Sums of squares for the transverse-field Ising chain

Each site n ∈ ℤ has a spin ½, with Pauli matrices Xₙ, Yₙ, Zₙ, and

H = Σₙ [−XₙXₙ₊₁ − 0.75 Zₙ].

Bound the ground-state energy per site, e, by writing H as a constant plus squares.

Bounds are rounded outwards (lower ones down, upper ones up). Gaps come from the printed numbers.

Term by term, e ≥ −1.75. Anticommuting terms do better: (−X₁X₂ − 0.75Z₁)² = 1.5625, so e ≥ −1.25.

A square A†A has a nonnegative mean, and a Pauli string's lies in [−1, 1]. Write ≃ for equality once summed over translates.
A = 2 + 2Z₄ + 4iX₁Y₂ − 9X₂X₃ − 8iY₂X₃ + 5X₃X₄ has A†A = 194 − 144Z₂ + 8Z₄ − 36X₂X₃ + 20X₃X₄ − 64X₁X₃ − 90X₂X₄ + 72X₁Z₂X₃ − 36X₂X₃Z₄ ≃ 194 − 136Z₁ − 16X₁X₂ − 154X₁X₃ − 36X₁X₂Z₃ + 72X₁Z₂X₃.
B = 11 − 5Z₄ − Z₅ − 2iX₁Y₂ − 2iX₂Y₃ + 2iY₂X₃ − 5X₃X₄ − 5X₄X₅ has B†B = 209 − 110Z₄ − 22Z₅ − 8Z₂Z₃ − 110X₃X₄ − 110X₄X₅ + 10Z₄Z₅ − 8X₁X₃ + 50X₃X₅ − 20X₂Z₃X₄ + 10X₃X₄Z₅ ≃ 209 − 132Z₁ − 220X₁X₂ + 2Z₁Z₂ + 42X₁X₃ + 10X₁X₂Z₃ − 20X₁Z₂X₃.
The summand of H is then ≃ 0.00121 A†A + 0.00444 B†B − 1.1627 + 0.00064 Z₁ − 0.00384 X₁X₂ − 0.00888 Z₁Z₂ − 0.00014 X₁X₃ − 0.00084 X₁X₂Z₃ + 0.00168 X₁Z₂X₃, so e ≥ −1.17872, after subtracting the sizes of the leftover strings.

Matrix-product states of bond dimension χ give e ≤ −1.1464 (χ = 2 to 32). From its unrounded means, the best has ⟨A†A⟩ = 7.4 and ⟨B†B⟩ = 2.76. With their weights these contribute 0.0090 + 0.0123 = 0.0213 to its excess of about 0.0323 over −1.17872, and the leftover strings the rest. The best product state found has −1.14063, which puts the correlation energy at about 0.00577. Gaps to −1.1464 below are fractions of that.

A semidefinite program finds the best squares built from all strings, of limited length, in a window of sites, with leftover terms of H bounded by their size:

most factors | most sites spanned | window | strings | e ≥ | gap | time
1 | 1 | 4 | 13 | −1.190 | 756% | 0.02 s
1 | 1 | 12 | 37 | −1.176 | 513% | 0.02 s
2 | 2 | 4 | 40 | −1.165 | 322% | 0.02 s
2 | 2 | 10 | 112 | −1.1513 | 85% | 0.1 s
2 | 3 | 6 | 100 | −1.1519 | 95% | 0.09 s
3 | 3 | 4 | 112 | −1.165 | 322% | 0.05 s
3 | 3 | 6 | 208 | −1.1517 | 92% | 0.5 s
2 | 3 | 10 | 184 | −1.1486 | 38% | 0.5 s
3 | 3 | 8 | 304 | −1.1484 | 35% | 3 s
3 | 4 | 6 | 397 | −1.1517 | 92% | 2 s

So −1.1484 ≤ e ≤ −1.1464. The lower bound comes from the row (3, 3, 8), by a separate certificate that is not printed. The row (2, 3, 10) falls from −1.1486 to −1.1498 when the squares may not use XₙXₙ₊₁ anywhere, −1.1497 without XₙXₙ₊₂, −1.1494 without Zₙ, −1.1493 without YₙXₙ₊₁, −1.1493 without XₙYₙ₊₁, −1.1493 without YₙYₙ₊₁, −1.1489 without ZₙZₙ₊₁ and −1.1488 without the identity. Other strings, which it uses no more than these, were not tested.

uncertified mean | best row's optimum | trial state
XₙXₙ₊₁ | 0.829 | 0.839
Zₙ | 0.426 | 0.409
ZₙZₙ₊₁ | 0.272 | 0.238
XₙXₙ₊₂ | 0.805 | 0.820
XₙXₙ₊₁Zₙ₊₂ | 0.323 | 0.320
XₙZₙ₊₁Xₙ₊₂ | 0.278 | 0.283